Frustrating spins 1/2 and 1 on a ring of 12 with second-neighbour bonds

Sites 1, 2, 3, 5, 6, 7, 9, 10, 11 have spin s = 1/2; sites 4, 8, 12 have spin s = 1. H = Σ J Sᵢ·Sⱼ over 24 bonds:
J = 3 on 1–12, 3–4, 4–5, 7–8, 8–9, 11–12
J = 1 on 1–2, 2–3, 5–6, 6–7, 9–10, 10–11
J = x on 1–3, 1–11, 2–4, 2–12, 3–5, 4–6, 5–7, 6–8, 7–9, 8–10, 9–11, 10–12
As x rises from 0, bound the first point x* at which the ground state's total spin changes.

Bounds are rounded outwards (lower ones down, upper ones up), and the intercepts and slopes of the states' lines are rounded up. Percentages come from the printed bounds.

Write H = A + xB. For x ≤ 0, Lieb–Mattis applies to the sublattices {1,3,5,7,9,11} and {2,4,6,8,10,12}, of spins 6×1/2 = 3 and 3×1/2 + 3×1 = 9/2, so S = 3/2. Let E be the lowest energy with S = 3/2, and F that of the other 7 sectors. Certified diagonalization (0.4 s) gives, at x = 0:
S | multiplets | energy ≥ | slope ⟨B⟩ ≤
1/2 | 497 | −18.275 | 1.416
3/2 | 733 | −18.417 | 2.109
5/2 | 654 | −15.145 | 2.831
7/2 | 410 | −11.790 | 3.057
9/2 | 184 | −8.356 | 2.814
The 3 sectors left out have energy ≥ −2.098.

Split B into solvable pieces, with S(…) summing spins:
  0.5 S₁·S(3,11) ≥ −0.5×(1/2)×(1 + 1) = −0.5; likewise S₃·S(1,5), S₅·S(3,7), S₇·S(5,9), S₉·S(7,11) and S₁₁·S(1,9)
  S₂·S(4,12) ≥ −(1/2)×(2 + 1) = −1.5; likewise S₆·S(4,8) and S₁₀·S(8,12)
Pairs in several pieces get their full J: 2×0.5 = 1 on 1–3, 1–11 (and pairs equivalent by symmetry). So B ≥ −6×0.5 − 3×1.5 = −7.5. By Weyl, F ≥ −18.275 − 7.5x while E's state at x = 0 gives E ≤ −18.416 + 2.109x, so x* ≥ 0.141/9.609 ≥ 0.0146.

E and F are concave, so they lie above their chords and below their states' lines ⟨A⟩ + x⟨B⟩. The spin holds while one of E's lines is under F's chords, and has changed once one of F's lines is under E's chords. A coarse scan first finds the spin changed at x = 0.5, so start there.
x = 0.5: E ≥ −17.691 with line −18.048 + 0.716x, and F ≥ −17.749 (S = 1/2) with line −18.06 + 0.624x.
  −18.416 + 2.109x minus F's chord is −0.141 at 0 and 0.3875 at 0.5, so x* ≥ 0.5×0.141/0.5285 ≥ 0.13.
  −18.06 + 0.624x minus E's chord is 0.357 at 0 and −0.057 at 0.5, so x* ≤ 0.5×0.357/0.414 ≤ 0.44.
x = 0.3: E ≥ −17.896 with line −18.294 + 1.331x, and F ≥ −17.911 (S = 1/2) with line −18.206 + 0.988x.
  −18.294 + 1.331x minus F's chord is −0.019 at 0 and 0.0163 at 0.3, so x* ≥ 0.3×0.019/0.0353 ≥ 0.16.
  −18.206 + 0.988x minus E's chord is 0.211 at 0 and −0.0136 at 0.3, so x* ≤ 0.3×0.211/0.2246 ≤ 0.29.
x = 0.2: E ≥ −18.044 with line −18.365 + 1.614x, and F ≥ −18.018 (S = 1/2) with line −18.246 + 1.146x.
  [0, 0.2] is safe: at worst, at 0.2, −18.042 < −18.018.
  −18.365 + 1.614x minus F's chord is −0.0242 at 0.2 and 0.0302 at 0.3, so x* ≥ 0.2 + 0.1×0.0242/0.0544 ≥ 0.244.
  −18.206 + 0.988x minus E's chord is 0.0356 at 0.2 and −0.0136 at 0.3, so x* ≤ 0.2 + 0.1×0.0356/0.0492 ≤ 0.273.
x = 0.26: E ≥ −17.9514 with line −18.3272 + 1.4459x, and F ≥ −17.9513 (S = 1/2) with line −18.2249 + 1.0527x.
  −18.3272 + 1.4459x minus F's chord is −0.02002 at 0.2 and 0.000034 at 0.26, so x* ≥ 0.2 + 0.06×0.02002/0.020054 ≥ 0.2598.
  −18.2249 + 1.0527x minus E's chord is 0.000202 at 0.26 and −0.01309 at 0.3, so x* ≤ 0.26 + 0.04×0.000202/0.013292 ≤ 0.2607.

So 0.2598 ≤ x* ≤ 0.2607. The width is 0.35% of the lower end, and Weyl's bound reached 5.6% of that end. To first order in x, S = 1/2 would cross at (−18.275 + 18.417)/(2.109 − 1.416) ≈ 0.205. Classical spins start to cant near 0.239. Further diagonalization finds a ground state with S = 1/2 at x = 0.262, 0.5, 1, 1.5, 2, 3 and 5; S = 3/2 at x = 10.